Weighted clusters for the SU(3) Heisenberg model on a modulated kagome lattice, J = (0.3, 0.8, 1, 1)

SU(3) spins, each with three colours, sit on an infinite kagome lattice with a periodic pattern of couplings. Its 2D cell has three sites (A1, A2, B), and B(0,−1) is B shifted by (0,−1) cells. Each cell's six bonds form four symmetry classes:
class 1, J₁ = 0.3: A1–A2 (making dimers)
class 2, J₂ = 0.8: A1–B, A2–B (making three-site paths)
class 3, J₃ = 1: A1–B(0,−1), A2–B(−1,0) (making three-site paths)
class 4, J₄ = 1: A1–A2(1,−1) (making dimers)
H = Σ J Pᵢⱼ counts each bond once. Pᵢⱼ swaps two sites' colours. Bound the ground-state energy per site, e.

Bounds are rounded outwards (lower ones down, upper ones up). Gaps and percentages come from the printed numbers.

Let p₁, p₂, p₃, p₄ be the means of ⟨P⟩ over each class. Then e = 0.1 p₁ + (8/15)p₂ + (2/3)p₃ + (1/3)p₄. The contents of Young diagrams with at most three rows show p₁ + p₃ + p₄ ≥ −2 on a three-arm star (A1, A2, B(0,−1), A2(1,−1)), p₂ + p₃ + p₄ ≥ −2 on a three-arm star (A1, B, B(0,−1), A2(1,−1)), p₂ + 2p₃ ≥ −2 on a three-arm star (B, A1, A1(0,1), A2(1,0)) and 2p₂ + 2p₃ ≥ −2 on a four-arm star (B, A1, A2, A1(0,1), A2(1,0)). Multiplying by 0.1, 7/30, 1/30 and 2/15 and summing gives e ≥ −1.0000.

Any state bounds e from above. These repeat a unit along the given cell vectors, perhaps with commuting or disjoint gates on top, so that interval arithmetic can evaluate them on the infinite lattice.
optimized unit | repeated by | e ≤
three unentangled spins | (1,0) (0,1) | 10⁻⁶
one 9-site cluster | (1,1) (1,−2) | −0.8121
one 9-site cluster joined by two 3-site gates | (1,1) (1,−2) | −0.8121

For Anderson's cluster bound, spread one cell's total couplings, 0.3 for p₁, 1.6 for p₂, 2 for p₃ and 1 for p₄, over the matching terms in a cluster, to make an operator W. Averaged over its symmetry copies, ⟨W⟩ = 3e in the ground state, so e ≥ λ/3 for its lowest eigenvalue λ. The weights can be tuned, and other terms added with weights that cancel over equivalent places, since neither changes that average. These are four of 28 clusters tried with tuned weights, each the best trade-off of bound and simplicity in its size range, except III, picked as a weaker contrast:
I, A1 with its four neighbours and two further sites: A1, A2, B, A2(1,−1), B(0,−1), A2(1,0), A1(0,1)
II, B with its four neighbours and four further sites: B, A1, A2, A1(0,1), A2(1,0), A1(1,0), A2(0,1), B(1,0), B(0,1)
III, a class-4 bond with three of its five neighbours and four further sites: A1, A2(1,−1), B(0,−1), B, B(1,−1), A1(0,−1), A2(0,−1), A1(0,1), A2(2,−1)
IV, B with its four neighbours and six further sites: B, A1, A2, A1(0,1), A2(1,0), A1(1,0), A2(0,1), B(1,0), B(0,1), A1(1,1), A2(1,1)

The table has certified lower bounds on e, with the number of free weights in brackets. The gap is from a row's best bound to the best trial state's energy, relative to 1.3565, that state's depth below the infinite-temperature energy 49/90.
cluster | sites | bonds by class | equal weights | tuned weights | added pair terms | added three-site terms | gap | seconds
I | 7 | 1+2+4+2 | −1.0119 | −0.9084 (5) | −0.9084 (7) | −0.9079 (12) | 7.1% | 0.3
II | 9 | 3+6+2+1 | −1.1047 | −0.8917 (3) | none free | −0.8916 (4) | 5.9% | 0.4
III | 9 | 1+4+4+1 | −1.0991 | −1.0131 (2) | −1.0106 (3) | −0.9908 (4) | 13% | 0.5
IV | 11 | 4+6+4+1 | −1.0945 | −0.8862 (5) | −0.8859 (10) | not run | 5.4% | 5
On IV, tuned weights close 74% of the gap from −1.0945 and added pair terms 0.11%. The 7 sites of I beat the 9 of III by 0.0829.

Number the sites of II from 1 to 9. Each row's terms share its weight evenly.
for | terms | equal weight | mean in a ground state of that W | tuned weight
p₁ | 2–3 | 0.1 | −1.000 | −0.003
p₁ | 4–7, 5–6 | 0.2 | 0.222 | 0.303
p₂ | 1–2, 1–3 | 8/15 | 0.133 | 0.792
p₂ | 4–9, 5–8 | 8/15 | 0.103 | 0.797
p₂ | 6–8, 7–9 | 8/15 | −0.997 | 0.011
p₃ | 1–4, 1–5 | 2 | −0.946 | 2
p₄ | 4–5 | 1 | −0.961 | 1
Equal weights let p₂ be −0.997 on 6–8 but 0.133 on the equivalent 1–2. Tuning gives these two terms the weights 0.0055 and 0.40, and both means become −0.072 in a mixture of the tuned W's lowest states. For the Young diagrams [3,3,3], [4,3,2], [4,4,1], [5,3,1], [5,2,2], W's lowest levels are −2.6751, −2.6748, −2.6746, −2.6668, −2.6633, and no other sector goes below the least of them. With these rounded weights, interval Cholesky factorization proves W ≥ −2.6751, so e ≥ −0.8917.

The best lower bound is the table's entry for IV with added pair terms, whose certificate isn't printed. So −0.8859 ≤ e ≤ −0.8121, which is 0.8121 to 0.8859 below the unentangled state's 0. Diagonalizing 9 sites with periods (1,1) (1,−2) gives an uncertified −0.8837.
uncertified mean | optimum of cluster IV | best trial state | difference × coefficient in e
p₁ | 0.1812 | 0.3106 | 0.0129
p₂ | −0.0485 | 0.2494 | 0.1589
p₃ | −0.8561 | −0.9737 | −0.0784
p₄ | −0.9221 | −0.9813 | −0.0197
The last column adds up to 0.0737, which differs from cluster IV's gap of 0.0738 owing to rounding.

Retuning cluster II, without added terms, at other values of J₂ gives these bounds, beside its uncertified means:
J₂ | e ≥ | p₁ | p₂ | p₃ | p₄
0.2 | −0.9344 | 0.21 | 0.25 | −0.99 | −0.98
0.4 | −0.9072 | 0.20 | 0.16 | −0.97 | −0.97
0.6 | −0.8919 | 0.18 | 0.07 | −0.93 | −0.95
1 | −0.9111 | 0.05 | −0.22 | −0.73 | −0.84
1.2 | −0.9520 | −0.11 | −0.39 | −0.58 | −0.73
1.6 | −1.0975 | −0.46 | −0.68 | −0.26 | −0.47
Used as a trial state at another J₂, the original ground state has energy e + ((2/3)p₂)(J₂ − 0.8), which can't be below that row's bound. Since e ≤ −0.8121, J₂ = 1.2 gives p₂ ≥ (−0.9520 + 0.8121)/(4/15) ≥ −0.525 and J₂ = 0.2 gives p₂ ≤ (−0.9344 + 0.8121)/(−0.4) ≤ 0.306.